Building a superpotential for a harmonic trap with a soft Coulomb centre, one function at a time

In the continuum in three dimensions, H = −½∇² + V(r) (ħ = 1, unit mass), with V(r) = r²/2 − 4/√(1 + r²). Bound the lowest level E with ℓ = 0 and with ℓ = 1 by factorizing H. Errors are relative to the kinetic energy.

Bounds are rounded outwards (lower ones down, upper ones up). Errors come from the printed numbers, unless stated otherwise.

For ℓ = 0 and any φ(r), let A = d/dr − 1/r + φ. On reduced radial functions H = ½A†A + L, where L = V + ½(φ′ + 2φ/r − φ²), so E ≥ inf L (Barta), as A†A ≥ 0. If the solution of Au = 0 has a finite norm and energy, it gives the upper bound ⟨L⟩. Maximizing inf L is a convex problem. Of 33 candidate terms, each step adds the one that does best and can be rounded and proved in interval arithmetic, with near ties going to the shorter formula. A few of the others, picked by rank, are compared with it, using unrounded and uncertified optima. The tables give each step's bounds, L at a few radii, and the time to round and prove the lower bound. Errors are measured from the middle of the node count's interval.

1. Alone, r/√(4 + r²) leaves an error of 5.4%. Using r/(4 + r²) instead would make it 2.3 times as large, and using r e^(−0.25r²) instead would make it 3.3 times as large. With φ = 3.45r/√(4 + r²), L = 0.5r² − 4/√(1 + r²) + 5.175/√(4 + r²) − 5.95125r²/(4 + r²) − 1.725r²/(4 + r²)^(3/2) ≥ −1.416, tightest at r ≈ 0 and 1.4. Here u = r exp(−3.45√(4 + r²)).
2. Adding r e^(−4r²) removes 67% of the error. That gain would be 97% as large with r/(0.25 + r²), 89% with a constant and 23% with r. With φ = 3.378r/√(4 + r²) + 0.1r e^(−4r²), L = 0.5r² − 4/√(1 + r²) + 5.067/√(4 + r²) − 5.705442r²/(4 + r²) − 1.689r²/(4 + r²)^(3/2) + 0.15e^(−4r²) − 0.4r²e^(−4r²) − 0.3378r²e^(−4r²)/√(4 + r²) − 0.005r²e^(−8r²) ≥ −1.376, tightest at r ≈ 0.52 and 1.3. Here u = r exp(0.0125e^(−4r²) − 3.378√(4 + r²)).

A validated node count gives −1.356110 < E < −1.356109, with a kinetic energy near 1.10.
step | lower | error | upper | error | L(0.2) | L(0.51) | L(0.88) | L(1.4) | L(2) | time
1 | −1.416 | 5.4% | −1.35538 | 0.066% | −1.395 | −1.340 | −1.341 | −1.415 | −1.240 | 20 ms
2 | −1.376 | 1.8% | −1.3546 | 0.14% | −1.338 | −1.376 | −1.360 | −1.374 | −1.149 | 40 ms

At step 2 the dual optimum (uncertified), the lowest-energy distribution that these terms can't rule out, puts probabilities 0.4763 and 0.5237 at r ≈ 0.5102 and 1.315. Its ⟨r⟩ ≈ 0.932 and ⟨V⟩ ≈ −2.45 compare with the true 0.927 and −2.46.

For ℓ = 1, L = V + ½(φ′ + 4φ/r − φ²).

1. Alone, r e^(−0.2r) leaves an error of 2.3%. Using r/√(4 + r²) instead would make it 2.0 times as large, and using √r instead would make it 5.5 times as large. With φ = 1.73r e^(−0.2r), L = 0.5r² + 4.325e^(−0.2r) − 0.173r e^(−0.2r) − 4/√(1 + r²) − 1.49645r²e^(−0.4r) ≥ 0.063, tightest at r ≈ 1.3.
2. Adding r/√(4 + r²) removes 64% of the error. That gain would be 78% as large with r e^(−0.25r²). With φ = 3.7r e^(−0.2r) − 3.558r/√(4 + r²), L = 0.5r² + 9.25e^(−0.2r) − 0.37r e^(−0.2r) − 4/√(1 + r²) − 8.895/√(4 + r²) − 6.845r²e^(−0.4r) + 13.1646r²e^(−0.2r)/√(4 + r²) − 6.329682r²/(4 + r²) + 1.779r²/(4 + r²)^(3/2) ≥ 0.087, tightest at r ≈ 0.90 and 1.8.
3. Adding r e^(−4r²) removes 44% of the error. That gain would be 9.0% as large with r. With φ = 3.9r e^(−0.2r) − 3.932r/√(4 + r²) − 0.14r e^(−4r²), φ′ = 0.78(5 − r)e^(−0.2r) − 15.728/(4 + r²)^(3/2) + 0.14(8r² − 1)e^(−4r²) and L ≥ 0.0928, tightest at r ≈ 0.95 and 1.8.

A validated node count gives 0.10021 < E < 0.10022, with a kinetic energy near 1.65.
step | lower | error | upper | error | L(0.4) | L(0.85) | L(1.3) | L(1.8) | L(3) | time
1 | 0.063 | 2.3% | u ∉ L² | – | 0.091 | 0.069 | 0.064 | 0.118 | 1.267 | 10 ms
2 | 0.087 | 0.80% | u ∉ L² | – | 0.217 | 0.088 | 0.094 | 0.088 | 0.674 | 30 ms
3 | 0.0928 | 0.45% | u ∉ L² | – | 0.0983 | 0.0936 | 0.0979 | 0.0933 | 0.635 | 60 ms

At step 2 the dual optimum (uncertified), the lowest-energy distribution that these terms can't rule out, puts probabilities 0.52 and 0.48 at r ≈ 0.905 and 1.75. Its ⟨r⟩ ≈ 1.31 and ⟨V⟩ ≈ −1.55 compare with the true 1.31 and −1.55.